Weighted clusters for the spin-1/2 Heisenberg model in a field on the line graph of the martini lattice, J = (1, 1, 1), h = 1

Spins 1/2 sit on the infinite line graph of the martini lattice (a site on each of its bonds, with two sites joined if those bonds meet). Its 2D cell has six sites (A1 to A3, B1 to B3), and A2(1,−1) is A2 shifted by (1,−1) cells. Each cell's twelve bonds form three symmetry classes:
class 1, J₁ = 1: A1–B1, A1–B2, A2–B1, A2–B3, A3–B2, A3–B3 (making hexagons)
class 2, J₂ = 1: B1–B2, B1–B3, B2–B3 (making triangles)
class 3, J₃ = 1: A1–A2(1,−1), A1–A3(0,−1), A2–A3(−1,0) (making triangles)
H = Σ J Sᵢ·Sⱼ − h Σ Sᶻᵢ counts each bond once, with h = 1 and ħ = 1. Bound the ground-state energy per site, e.

Bounds are rounded outwards (lower ones down, upper ones up). Gaps and percentages come from the printed numbers.

Let c₁, c₂, c₃ be the means of ⟨S·S⟩ over each class and m(A), m(B) those of ⟨Sᶻ⟩ over each letter's sites. Then e = c₁ + 0.5 c₂ + 0.5 c₃ − 0.5 m(A) − 0.5 m(B). Let each bond take the field 0.25 |J| from an A site and 0.25 |J| from a B site. One bond splits by its total Sᶻ, with levels −0.75, 0.25, 0, 0.5. Term by term, e ≥ −2 × 0.75 = −1.5000.

Any state bounds e from above. These repeat a unit along the given cell vectors, perhaps with commuting or disjoint gates on top, so that interval arithmetic can evaluate them on the infinite lattice.
optimized unit | repeated by | e ≤
six unentangled spins | (1,0) (0,1) | −0.3333
six spins with 12 commuting gates exp(−iθSᶻSᶻ), one a bond, in local axes | (1,0) (0,1) | −0.4772
two 12-site clusters | (2,−2) (1,1) | −0.4814
one 12-site cluster joined by two 4-site gates | (1,0) (1,−2) | −0.5026

For Anderson's cluster bound, spread one cell's total couplings, 6 for c₁, 3 for c₂, 3 for c₃, −3 for m(A) and −3 for m(B), over the matching terms in a cluster, to make an operator W. Averaged over its symmetry copies, ⟨W⟩ = 6e in the ground state, so e ≥ λ/6 for its lowest eigenvalue λ. The weights can be tuned, and other terms added with weights that cancel over equivalent places, since neither changes that average. These are six of 50 clusters tried with tuned weights, each the best trade-off of bound and simplicity in its size range, except V, picked as a weaker contrast:
I, A1 with its four neighbours and one further site: A1, B1, B2, B3, A3(0,−1), A2(1,−1)
II, A1 with its four neighbours and three further sites: A1, B1, B2, B3, A3(0,−1), A2(1,−1), A2, A3
III, A1 with two of its four neighbours and seven further sites: A1, B1, B2, B3, A2, A3, A2(1,0), A3(−1,0), A1(0,1), A1(−1,1)
IV, a class-2 triangle with its three neighbours and six further sites: B1, B2, B3, A1, A2, A3, A1(0,1), A2(1,0), A3(−1,0), A3(0,−1), A1(−1,1), A2(1,−1)
V, a class-3 triangle with its six neighbours and three further sites: A1, A3(0,−1), A2(1,−1), B1, B2, B2(0,−1), B3(0,−1), B1(1,−1), B3(1,−1), B3, B1(0,−1), B2(1,−1)
VI, A1 with its four neighbours and nine further sites: A1, B1, B2, B3, A3(0,−1), A2(1,−1), A2, A3, B3(0,−1), B3(1,−1), A2(1,0), A3(−1,0), A1(0,1), A1(−1,1)

The table has certified lower bounds on e, with the number of free weights in brackets. The gap is from a row's best bound to the best trial state's energy, relative to that energy's magnitude, 0.5026.
cluster | sites | bonds by class | equal weights | tuned weights | added pair terms | added three-site terms | gap | seconds
I | 6 | 2+3+3 | −0.7795 | −0.5820 (4) | −0.5788 (8) | −0.5644 (10) | 12% | 0.2
II | 8 | 6+3+3 | −0.5789 | −0.5412 (7) | −0.5387 (19) | −0.5344 (46) | 6.3% | 1
III | 10 | 6+3+6 | −0.6263 | −0.5334 (9) | −0.5317 (33) | −0.5291 (130) | 5.3% | 8
IV | 12 | 6+3+9 | −0.6567 | −0.5281 (2) | −0.5279 (4) | −0.5279 (5) | 5.0% | 2
V | 12 | 6+9+3 | −0.6824 | −0.5659 (2) | −0.5614 (4) | −0.5482 (5) | 9.1% | 2
VI | 14 | 8+3+9 | −0.6555 | −0.5279 (14) | −0.5271 (68) | not run | 4.9% | 48
On VI, tuned weights close 83% of the gap from −0.6555 and added pair terms 0.52%. The 10 sites of III beat the 12 of V by 0.0191.

Number the sites of IV from 1 to 12. Each row's terms share its weight evenly.
for | terms | equal weight | mean in a ground state of that W | tuned weight
c₁ | 1–4, 1–5, 2–4, 2–6, 3–5, 3–6 | 6 | −0.391 | 6
c₂ | 1–2, 1–3, 2–3 | 3 | 0.169 | 3
c₃ | 4–10, 4–12, 5–9, 5–11, 6–7, 6–8 | 2 | −0.295 | 2.426
c₃ | 7–8, 9–11, 10–12 | 1 | 0.250 | 0.574
m(A) | 4, 5, 6 | −1 | −0.345 | −2.389
m(A) | 7, 8, 9, 10, 11, 12 | −2 | 0.483 | −0.611
m(B) | 1, 2, 3 | −3 | 0.378 | −3
Equal weights let m(A) be −0.345 on site 4 but 0.483 on the equivalent site 7. Tuning gives these two terms the weights −0.80 and −0.10, and both means become 0.149 in a mixture of the tuned W's lowest states. For total Sᶻ = 1, 2, 3, 4, 5, W's lowest levels are −3.1685, −3.1684, −3.1686, −2.7625, −1.7327, and no other sector goes below the least of them. With these rounded weights, interval Cholesky factorization proves W ≥ −3.1687, so e ≥ −0.5282. The table's −0.5281 comes from a separate certificate, with the weights tuned to seven decimals.

That optimum still tells apart operators that the lattice makes equivalent. Added terms equalize the set below, the best of up to four tried, using one of the two further free weights.
added terms | mean beforehand | weight
SˣSˣ + SʸSʸ on 4–10, 4–12, 5–9, 5–11, 6–7, 6–8 | −0.111 | 0.026
SˣSˣ + SʸSʸ on 7–8, 9–11, 10–12 | −0.173 | −0.026
The seven earlier weights are now 6, 3, 2.409, 0.591, −2.389, −0.611, −3. With this rounding, W ≥ −3.1671, so e ≥ −0.5279, a gain of 0.0003.

The best lower bound is the table's entry for VI with added pair terms, whose certificate isn't printed. So −0.5271 ≤ e ≤ −0.5026, which is 0.1693 to 0.1938 below the unentangled state's −0.3333. Diagonalizing 12 sites with periods (1,0) (1,−2) gives an uncertified −0.5157.
uncertified mean | optimum of cluster VI | best trial state | difference × coefficient in e
c₁ | −0.2119 | −0.1852 | 0.0267
c₂ | −0.1579 | −0.1512 | 0.0034
c₃ | −0.1815 | −0.1503 | 0.0156
m(A) | 0.1696 | 0.1791 | −0.0048
m(B) | 0.1212 | 0.1542 | −0.0165
The last column adds up to 0.0244, which differs from cluster VI's gap of 0.0245 owing to rounding.

Retuning cluster IV, without added terms, at other values of h gives these bounds, beside some of its uncertified means:
h | e ≥ | m(A) | m(B)
0.25 | −0.4661 | 0.06 | 0.01
0.5 | −0.4774 | 0.10 | 0.03
0.75 | −0.4977 | 0.10 | 0.11
1.25 | −0.5685 | 0.17 | 0.17
1.5 | −0.6133 | 0.18 | 0.20
2 | −0.7152 | 0.18 | 0.25
Used as a trial state at another h, the original ground state has energy e + (−0.5 m(A) − 0.5 m(B))(h − 1), which can't be below that row's bound. Since e ≤ −0.5026, h = 2 gives 0.5 m(A) + 0.5 m(B) ≤ (−0.7152 + 0.5026)/(−1) ≤ 0.213 and h = 0.5 gives 0.5 m(A) + 0.5 m(B) ≥ (−0.4774 + 0.5026)/0.5 ≥ 0.050.